Bounding an observable with 2-RDM conditions: 10 electrons in 7 orbitals of nitric acid with its O1–N bond stretched to 3.40 Å

Nitric acid (HNO₃, SMILES O[N+](=O)[O-], with its heavy atoms numbered from the left), with its O1–N bond stretched from 1.39 to 3.40 Å. It lies in the xy plane. Bond lengths in Å: N–O3 1.19; N–O4 1.17; O1–H 0.97. We keep 10 electrons in 7 localized RHF/6-31G orbitals, and freeze the other 22. Filled in the mean field: 1 = σ(O1–H), 2 = sp(O1), 3 = σ(O1–N), 4 = πz(N–O3), 5 = pz(O1). Empty: 6 = p(O1) + sp(N) + p(O3) + p(O4), 7 = σ*(O1–H).

H = Σ h_pq E_pq + ½ Σ (pq|rs)(E_pq E_rs − δ_qr E_ps), where E_pq = a_p†a_q + b_p†b_q, and a and b annihilate up and down electrons. Our bounds are for this finite model, defined by these rounded integrals, with h_pq = h_qp, (pq|rs) = (qp|rs) = (rs|pq) and all others zero. Repulsion integrals under 3 were replaced by their mean field. All energies are in millihartree.
h11 = −5016, h22 = −5183, h33 = −3682, h44 = −2789, h55 = −4786, h66 = −3779, h77 = −3527, h12 = −398, h13 = −13, h16 = 18, h17 = −820, h23 = −24, h26 = 38, h27 = 16, h36 = 591, h45 = −1, h67 = 6
(11|11) = 841, (11|22) = 576, (11|33) = 268, (11|44) = 131, (11|55) = 655, (11|66) = 389, (11|77) = 702, (22|22) = 877, (22|33) = 299, (22|44) = 136, (22|55) = 744, (22|66) = 439, (22|77) = 511, (33|33) = 592, (33|44) = 354, (33|55) = 287, (33|66) = 407, (33|77) = 241, (44|44) = 637, (44|55) = 134, (44|66) = 302, (44|77) = 128, (55|55) = 788, (55|66) = 420, (55|77) = 551, (66|66) = 412, (66|77) = 336, (77|77) = 662
(12|12) = 27, (13|13) = 12, (15|15) = 57, (16|16) = 28, (17|17) = 183, (23|23) = 26, (25|25) = 125, (26|26) = 61, (27|27) = 43, (34|34) = 16, (35|35) = 8, (36|36) = 164, (37|37) = 5, (46|46) = 7, (56|56) = 19, (57|57) = 25, (67|67) = 12
(11|12) = 46, (11|17) = 94, (11|27) = 60, (11|36) = −153, (22|12) = −13, (22|17) = 172, (22|23) = −3, (22|27) = −71, (22|36) = −176, (33|12) = 8, (33|13) = 3, (33|16) = −5, (33|17) = 43, (33|23) = 6, (33|26) = −11, (33|27) = −5, (33|36) = 157, (33|67) = 3, (44|13) = 3, (44|16) = −4, (44|17) = 4, (44|23) = 4, (44|26) = −7, (44|36) = 89, (55|12) = 39, (55|17) = 175, (55|36) = −167, (66|12) = 19, (66|16) = −3, (66|17) = 89, (66|23) = 3, (66|26) = −6, (66|27) = −3, (66|36) = −6, (77|12) = 17, (77|17) = 14, (77|27) = 50, (77|36) = −123
(12|17) = 29, (12|27) = 25, (12|36) = −12, (13|16) = −18, (13|23) = 10, (13|26) = −16, (13|37) = 6, (13|67) = −10, (15|25) = 50, (15|57) = 31, (16|23) = −16, (16|26) = 24, (16|37) = −9, (16|67) = 15, (17|27) = −19, (17|36) = −51, (23|26) = −40, (23|37) = 4, (23|67) = −7, (25|57) = 21, (26|36) = −4, (26|37) = −6, (26|67) = 11, (34|46) = 4, (35|56) = −12, (37|67) = −8

We want two-sided bounds on A = s3, the probability that σ(O1–N) is singly occupied, in the lowest singlet. Which conditions matter for it? The variational 2-RDM (two-electron reduced density matrix) lower bound, or bootstrap, is a semidefinite program. Its unknowns are the one- and two-body moments (expectation values), and it minimizes ⟨H⟩ under conditions that the true state meets. The moments that it finds, the minimizer, need not be those of any state. They can be taken real, and averaged over spin rotations and the changes of orbitals' signs that leave H unchanged. We start with the sum rules ⟨N⟩ = 10, ⟨E_pq N⟩ = 10⟨E_pq⟩ and ⟨S²⟩ = 0, and with ⟨O†O⟩ ≥ 0 for every O that removes two electrons (the P condition), adds two (Q) or moves one (G). To bound A, we minimize ⟨A⟩ or ⟨−A⟩ instead, with the ceiling ⟨H⟩ ≤ −25481.79, which is just above the energy of CI in the configurations 2222110, 2212120, 0222112, 0212122, 1222111, 1212121, 1122112, 1112122, 2222101, 2022112, 2012122 and 2112121. We build several such CI states with the help of the exact eigenvector, and pick one with a small error. At each step we try further conditions, going on to larger ones, up to a limit, if none gains much. We shortlist them by their results, and from that list keep the cheapest that narrows the range at least nine tenths as much as the best. Tables also give the gain in the energy bound.

For orbital 1, say, α1 = a1†a1, β1 = b1†b1, α1′ = 1 − α1, n1 = E11, m1 = 2 − n1, q1 = n1 − 1, S1 is its spin, and z1, s1 and d1 project on zero, single and double occupation. A configuration lists the number of electrons in each orbital. We compare with a trial state, here the lowest singlet eigenvector, at −25482.019. Its main configurations, with their weights rounded down, are 2222110 75.6%, 2212120 22.9%, 0222112 0.60%, 0212122 0.24%, 1222111 0.19%, 1212121 0.09%. Numbers are computed in floating point unless they are called proved. Proved bounds are rounded outwards. Unproved energies and gains can be off by 1 in their last digit, as we round them so that they add up. Working uses the printed numbers, an expectation value given without working uses the unrounded moments, and a 0 may be a small number rounded.

The trial state has ⟨A⟩ = 0.2336. Adding λA to H, made Hermitian, would change its energy by λ⟨A⟩ − ½χλ² to second order, with χ = 0.895 per hartree. So actual states with a small extra energy g can shift ⟨A⟩ by about √(2χg). P, Q and G bound the energy by −25484.785, which is g = 2.995 below the ceiling, and that suggests a range of ±0.0732. Diagonalizing H + λA for all λ shows that actual singlet states within that g shift it by −0.0689 and +0.0769 at most.

Step 1. The range is 0.1618 to 0.3081, a width of 0.1463. We always look at the end that is further from the trial state's value. Here that is the upper end, the minimizer of ⟨−A⟩. We show a few of the moments, rounded, in units of 10⁻⁴. We mostly pick ones that differ a lot from the trial state's, or that A or a test below depends on.
moment | meaning | trial state | minimizer
m3 | holes in σ(O1–N) | 2336 | 3095
s3 | σ(O1–N) singly occupied | 2336 | 3081
s6 | orbital 6 singly occupied | 7661 | 6863
z1 | σ(O1–H) empty | 85 | 110
m1q5 | holes in σ(O1–H) times excess electrons in pz(O1) | 0 | 93
S3·S5 | spin correlation of σ(O1–N) and pz(O1) | −1746 | −2303
E63 | an electron from σ(O1–N) to orbital 6 | −4213 | −4586
Against the trial state, the minimizer changes the terms of H that move no electrons by +18.51. Among the others, it saves most on moving an electron from σ(O1–N) to orbital 6 (−13.21).

In the first two steps we search separately for broken equations ⟨[H, E_pq]⟩ = 0, and may reserve a numbered test for one of them, even if other kinds of test promise more. To find the other numbered tests, we scan thousands of simple inequalities at the minimizer, and pick a few that it breaks, favouring short ones with a large estimated gain.

(1) An eigenstate's energy doesn't change to first order when σ(O1–N) is rotated into orbital 6, so ⟨[H, E63]⟩ = 0. We write out the commutator's largest terms, with the moments as plain numbers, and add the others last.
⟨[H, E63]⟩ = ⟨555 E63 + 161 − 323 E63n6 − 236.5 m3 − 161 q6 + 81.5 m3q6 − 24 S5·S6 + …⟩ = 555(−0.4586) + 161 − 323(−0.4578) − 236.5(0.3095) − 161(0.3021) + 81.5(0.3086) − 24(−0.5135) + (−4.32) ≈ −34.33, which is impossible.

Erdahl's T1 condition is ⟨O†O + OO†⟩ ≥ 0 for any sum O of products of three annihilators. The three-body terms cancel.
(2) This tests the amplitude for moving an electron from σ(O1–H) to σ*(O1–H) with the T1 operators u = a1b5a7, v = a1b1a5 and w = a5a7b7, writing (u,v) for ⟨u†v + vu†⟩.
(u,u) = ⟨α1β5α7 + α1′β5′α7′⟩ = ⟨¼ m1 + ¼ n7 − ¼ m1q5 − ¼ m1n7 + ¼ q5n7 − ⅓ S1·S5 + ⅓ S1·S7 − ⅓ S5·S7⟩ = ¼(238) + ¼(264) − ¼(93) − ¼(471) + ¼(105) − ⅓(−8) + ⅓(−4) − ⅓(4) = 10.75
(v,v) = ⟨α1β1α5 + α1′β1′α5′⟩ = ⟨½ − ½ m1 + ½ q5 + z1 − ½ m1q5⟩ = 5000 − ½(238) + ½(80) + 110 − ½(93) = 4984.5
(w,w) = ⟨α5α7β7 + α5′α7′β7′⟩ = ⟨½ − ½ q5 − ½ n7 + d7 + ½ q5n7⟩ = 5000 − ½(80) − ½(264) + 126 + ½(105) = 5006.5
(u,v) = ⟨a7†b5†b1a5⟩ = ⟨⅙ E71 + ⅙ E71q5 + ⅓ E51E75⟩ = ⅙(161) + ⅙(2) + ⅓(−935) = −284.5
(u,w) = ⟨−a5†b7†b5a1⟩ = ⟨−⅙ E71 − ⅙ E71q5 − ⅓ E51E75⟩ = −⅙(161) − ⅙(2) − ⅓(−935) = 284.5
(v,w) = ⟨a7†b7†b1a1⟩ = ⟨½ E71²⟩ = ½(−1949) = −974.5
For O = 20u + v − w, (O,O) = 400(10.75) + 4984.5 + 5006.5 + 40(−284.5) − 40(284.5) − 2(−974.5) = −6520, which is impossible. The trial state gives 6093.

(3) The spin of orbital 6 can couple to σ(O1–H) only while that holds one electron, and S1·S6 is −¾ in a singlet and ¼ in a triplet. So S1·S6 ≤ ¼ s1.
⟨¼ s1 − S1·S6⟩ = ¼(19) − 12 = −7.25, which is impossible. The trial state gives 6.5.

T2 is like T1, but for products of a creator followed by two annihilators. Braces limit O to some orbitals. Three sets in braces give the orbitals for each of O's three factors. Doublet or quartet limits O to that spin. The Brillouin conditions are ⟨[H, E_pq]⟩ = 0, which holds in any eigenstate.
A condition's cost is its number of Lagrange multipliers: one for an equation or inequality, and r(r + 1)/2 for each spin block with r rows, which makes 3724 for P, Q and G.
To search for good orbitals for a type of condition, we estimate the gains of many choices for the end that we look at, solve with up to three of the most promising, and list the best for that end. Other candidates may just take the orbitals of a numbered test. In all we solve with 9 conditions, and list 8.
condition | cost | energy gain | least ⟨A⟩ | greatest ⟨A⟩ | width
(3) alone | 1 | 0.051 | 0.1622 | 0.3077 | 0.1455
(1) alone | 1 | 0.000 | 0.1963 | 0.2511 | 0.0548
Brillouin conditions | 21 | 0.000 | 0.1973 | 0.2485 | 0.0512
T1 on {1,5,7} | 37 | 0.329 | 0.1641 | 0.3026 | 0.1385
(3) for every choice of orbitals | 42 | 0.056 | 0.1625 | 0.3077 | 0.1452
doublet T2 on {1,7}†{5}{1,2,7} | 78 | 0.798 | 0.1692 | 0.2957 | 0.1265
T2 on {1,7}†{5}{1,2,7} | 99 | 0.915 | 0.1704 | 0.2940 | 0.1236
T1 on {1,7}{1,2,7}{3,5,6} | 345 | 0.802 | 0.1698 | 0.2959 | 0.1261
The Brillouin conditions close 0% of the energy gap, but 65% of the range. We keep (1) alone.

Step 2. We look at the lower end, the minimizer of ⟨A⟩.
moment | meaning | trial state | minimizer
d7 | σ*(O1–H) doubly occupied | 104 | 128
q5 | excess electrons in pz(O1) | 0 | 749
s3 | σ(O1–N) singly occupied | 2336 | 1963
s5 | pz(O1) singly occupied | 10000 | 9249
E63² | a pair from σ(O1–N) to orbital 6 | −1 | −266

(4) This tests the amplitude for moving an electron from σ(O1–H) to σ*(O1–H) with the T2 operators u = b7†a1a7 and v = b5†a5a7.
(u,u) = ⟨α1α7β7′ + α1′α7′β7⟩ = ⟨½ n7 − d7 + ⅔ S1·S7⟩ = ½(284) − 128 + ⅔(−18) = 2
(v,v) = ⟨α5β5′α7 + α5′β5α7′⟩ = ⟨½ s5 + ⅔ S5·S7⟩ = ½(9249) + ⅔(11) ≈ 4632
(u,v) = ⟨−a5†b7†b5a1⟩ = ⟨−⅙ E71 − ⅙ E71q5 − ⅓ E51E75⟩ = −⅙(368) − ⅙(−17) − ⅓(−870) = 231.5
For O = 20u − v, (O,O) = 400(2) + 4632 − 40(231.5) = −3828, which is impossible. The trial state gives 3305.

(5) The spin of σ*(O1–H) can't pair fully with σ(O1–H) and orbital 6 at once. They have spin j ≤ 1, and its product with a spin ½ is at least −(j + 1)/2. So S7·(S1 + S6) ≥ −s7.
⟨s7 + S1·S7 + S6·S7⟩ = 28 + (−18) + (−23) = −13, which is impossible. The trial state gives 13.3.

We can ask that a few orbitals have a positive reduced density matrix, with only the electron numbers and spins that the other orbitals can complete. Its higher moments are new unknowns, shared with any other condition on those orbitals.
We solve with 12 conditions, and list 7.
condition | cost | energy gain | least ⟨A⟩ | greatest ⟨A⟩ | width
(5) alone | 1 | 0.036 | 0.1968 | 0.2511 | 0.0543
Brillouin conditions | 21 | 0.000 | 0.1973 | 0.2485 | 0.0512
density matrix of {1,6,7} | 91 | 0.576 | 0.1986 | 0.2477 | 0.0491
T1 on {1,3}{6,7}{1,3,6,7} | 146 | 0.487 | 0.1989 | 0.2483 | 0.0494
doublet T2 on {1,3,6,7}†{5}{1,6,7} | 300 | 0.936 | 0.2019 | 0.2458 | 0.0439
T2 on {1,5,7} | 423 | 0.799 | 0.1987 | 0.2467 | 0.0480
density matrix of {1,3,6,7} | 507 | 1.849 | 0.2156 | 0.2418 | 0.0262
The Brillouin conditions close 0% of the energy gap, and 7% of the range. We keep the density matrix of {1,3,6,7}.

Step 3. We look at the lower end, the minimizer of ⟨A⟩.
moment | meaning | trial state | minimizer
q6 | excess electrons in orbital 6 | 2331 | 1898
s3 | σ(O1–N) singly occupied | 2336 | 2156
s5 | pz(O1) singly occupied | 10000 | 9667
m1q5 | holes in σ(O1–H) times excess electrons in pz(O1) | 0 | 108
E71 | an electron from σ(O1–H) to σ*(O1–H) | 278 | 397

(6) X = m3 + m4 − q6, or 5 less the electrons in σ(O1–N), πz(N–O3) and orbital 6, takes integer values, so X² ≥ X.
⟨X⟩ = ⟨m3 + m4 − q6⟩ = 2179 + 35 − 1898 = 316
⟨X²⟩ = ⟨1 + m3 + m4 + 2 z3 + 2 z4 − s6 + 2 m3m4 − 2 m3q6 − 2 m4q6⟩ = 10000 + 2179 + 35 + 2(11) + 2(0) − 7593 + 2(0) − 2(2156) − 2(34) = 263
⟨½X(X − 1)⟩ = ½(263) − ½(316) = −26.5, which is impossible. The trial state gives 0.7.

(7) This tests the amplitude for moving an electron from σ(O1–H) to sp(O1) with the T1 operators u = a1b5a7, v = a2b5a7 and w = a1b1a5.
(u,u) = ⟨α1β5α7 + α1′β5′α7′⟩ = ⟨¼ m1 + ¼ n7 − ¼ m1q5 − ¼ m1n7 + ¼ q5n7 − ⅓ S1·S5 + ⅓ S1·S7 − ⅓ S5·S7⟩ = 4
(v,v) = ⟨α2β5α7 + α2′β5′α7′⟩ = ⟨¼ m2 + ¼ n7 − ¼ m2q5 − ¼ m2n7 + ¼ q5n7 − ⅓ S2·S5 + ⅓ S2·S7 − ⅓ S5·S7⟩ = 73
(w,w) = ⟨α1β1α5 + α1′β1′α5′⟩ = ⟨½ − ½ m1 + ½ q5 + z1 − ½ m1q5⟩ = 5089
(u,v) = ⟨−a2†a1 + a2†a1β5 + a2†a1α7⟩ = ⟨−⅙ E21 + ⅓ E21q5 + ⅙ E21n7 + ⅙ E51E25 − ⅙ E71E27⟩ = 31
(u,w) = ⟨a7†b5†b1a5⟩ = ⟨⅙ E71 + ⅙ E71q5 + ⅓ E51E75⟩ = −163
(v,w) = 0
For O = 20u − 7v + w, (O,O) = 400(4) + 49(73) + 5089 − 280(31) + 40(−163) − 14(0) = −4934, which is impossible. The trial state gives 3737.

A triangle inequality says that the probabilities of an occupation pattern on three spin orbitals and of its opposite have a nonnegative sum. The stability condition is ⟨[O†, [H, O]]⟩ ≥ 0 for every combination O of the E_pq, which keeps N and S and so can't lower the energy.
We solve with 15 conditions, and list 10.
condition | cost | energy gain | least ⟨A⟩ | greatest ⟨A⟩ | width
Brillouin conditions | 21 | 0.013 | 0.2171 | 0.2392 | 0.0221
T1 on {5}{1,2}{1,7} | 34 | 0.099 | 0.2182 | 0.2416 | 0.0234
(6) for every choice of orbitals | 35 | 0.089 | 0.2188 | 0.2418 | 0.0230
density matrix of {3,4,6} | 91 | 0.102 | 0.2189 | 0.2417 | 0.0228
doublet T1 on {1,7}{1,2,5}{2,5,7} | 171 | 0.379 | 0.2215 | 0.2406 | 0.0191
T1 on {1,7}{1,2,5}{2,5,7} | 181 | 0.379 | 0.2215 | 0.2406 | 0.0191
quartet T2 on {1,2,4,7} | 300 | 0.118 | 0.2183 | 0.2416 | 0.0233
T2 on {1,6,7}†{5}{1,2,6,7} | 378 | 0.211 | 0.2202 | 0.2413 | 0.0211
all triangle inequalities | 728 | 0.005 | 0.2157 | 0.2418 | 0.0261
stability condition | 1225 | 0.000 | 0.2156 | 0.2418 | 0.0262
We keep doublet T1 on {1,7}{1,2,5}{2,5,7}.

Step 4. We look at the lower end, the minimizer of ⟨A⟩. The unit is now 10⁻⁵.
moment | meaning | trial state | minimizer
q6 | excess electrons in orbital 6 | 23313 | 20749
s3 | σ(O1–N) singly occupied | 23360 | 22154
s5 | pz(O1) singly occupied | 99999 | 98164
m1m4 | holes in σ(O1–H) times holes in πz(N–O3) | 0 | 602
E71 | an electron from σ(O1–H) to σ*(O1–H) | 2780 | 4035

(8) X = m3 + 2 m4 − q6 takes integer values, so X² ≥ X.
⟨X⟩ = ⟨m3 + 2 m4 − q6⟩ = 22288 + 2(325) − 20749 = 2189
⟨X²⟩ = ⟨1 + m3 + 4 m4 + 2 z3 + 8 z4 − s6 + 4 m3m4 − 2 m3q6 − 4 m4q6⟩ = 100000 + 22288 + 4(325) + 2(67) + 8(0) − 76107 + 4(3) − 2(22140) − 4(303) = 2135
⟨½X(X − 1)⟩ = ½(2135) − ½(2189) = −27, which is impossible. The trial state gives 8.1.

(9) This tests the amplitude for moving a pair from σ(O1–H) to σ*(O1–H) with the T2 operators u = E41a1 and v = E47a7.
(u,u) = ⟨½ m4 + z1 − ½ m1m4⟩ = ½(325) + 845 − ½(602) = 706.5
(v,v) = ⟨1 − ½ m4 − n7 + d7 + ½ m4n7⟩ = 100000 − ½(325) − 2528 + 1032 + ½(574) = 98628.5
(u,v) = ⟨½ E71²⟩ = ½(−18134) = −9067
For O = 11u + v, (O,O) = 121(706.5) + 98628.5 + 22(−9067) = −15359, which is impossible. The trial state gives 500.

T2′ extends T2 by letting each of its two squares add its own single annihilators, on any of the same orbitals, to O.
We solve with 20 conditions, and list 10. From a long list like this one we also drop some at random, but never the best of all for that end.
condition | cost | energy gain | least ⟨A⟩ | greatest ⟨A⟩ | width
(8) alone | 1 | 0.000 | 0.2216 | 0.2406 | 0.0190
(9) with any coefficients | 3 | 0.041 | 0.2225 | 0.2405 | 0.0180
Brillouin conditions | 21 | 0.016 | 0.2232 | 0.2379 | 0.0147
density matrix of {1,4,7} | 91 | 0.049 | 0.2227 | 0.2404 | 0.0177
T2 on {1,7}†{4}{1,2,7} | 99 | 0.011 | 0.2226 | 0.2406 | 0.0180
density matrix of {1,4,6,7} | 507 | 0.062 | 0.2234 | 0.2404 | 0.0170
T2′ on {1,4,7} | 606 | 0.042 | 0.2225 | 0.2405 | 0.0180
T1 on {1,2,5,6,7} | 875 | 0.165 | 0.2236 | 0.2398 | 0.0162
T1 on {1,2,4,5,6,7} | 2695 | 0.198 | 0.2247 | 0.2397 | 0.0150
quartet T2 on {1,2,4,6,7}†{1,3,4,6,7}{2,3,4,6,7} | 2850 | 0.202 | 0.2249 | 0.2399 | 0.0150
We keep the Brillouin conditions.

Step 5. We look at the lower end, the minimizer of ⟨A⟩. The unit is now 10⁻⁴.
moment | meaning | trial state | minimizer
q5 | excess electrons in pz(O1) | 0 | 199
s3 | σ(O1–N) singly occupied | 2336 | 2232
s5 | pz(O1) singly occupied | 10000 | 9801
E63² | a pair from σ(O1–N) to orbital 6 | −1 | −68
E71E63 | electrons from σ(O1–H) to σ*(O1–H) and from σ(O1–N) to orbital 6 | 277 | 353

We solve with 14 conditions, and list 8.
condition | cost | energy gain | least ⟨A⟩ | greatest ⟨A⟩ | width
doublet T2 on {4}†{1,7}{1,7} | 10 | 0.044 | 0.2243 | 0.2378 | 0.0135
T2 on {4}†{1,7}{1,7} | 11 | 0.044 | 0.2243 | 0.2378 | 0.0135
T2′ on {4}†{1,7}{1,7} | 56 | 0.044 | 0.2243 | 0.2378 | 0.0135
T1 on {1,2,4,7} | 220 | 0.008 | 0.2239 | 0.2379 | 0.0140
density matrices of {1,2,4,7} and {1,4,5,7} | 1014 | 0.241 | 0.2270 | 0.2369 | 0.0099
quartet T2 on {1,2,4,5,7} | 1275 | 0.072 | 0.2250 | 0.2377 | 0.0127
T1 on {1,2,4,5,6,7} | 2695 | 0.185 | 0.2260 | 0.2372 | 0.0112
T2 on {1,3,4,7}†{1,4,7}{1,2,3,7} | 3906 | 0.050 | 0.2247 | 0.2378 | 0.0131
We keep the density matrices of {1,2,4,7} and {1,4,5,7}.

For comparison, we add whole conditions to P, Q and G in place of ours.
condition | cost | energy gap | width | width with the Brillouin conditions too
all of T1 | 6958 | 1.163 | 0.1003 | 0.0294
all of T2′ | 74781 | 0.011 | 0.0415 | 0.0051

For the conditions that we kept, the Lagrange multipliers write A and −A as constants plus terms with nonnegative expectation values (sum-of-squares certificates, too long to print). Rounding them and the trial state, checking in exact arithmetic and rounding the result outwards proves 0.2270 ≤ ⟨A⟩ ≤ 0.2369.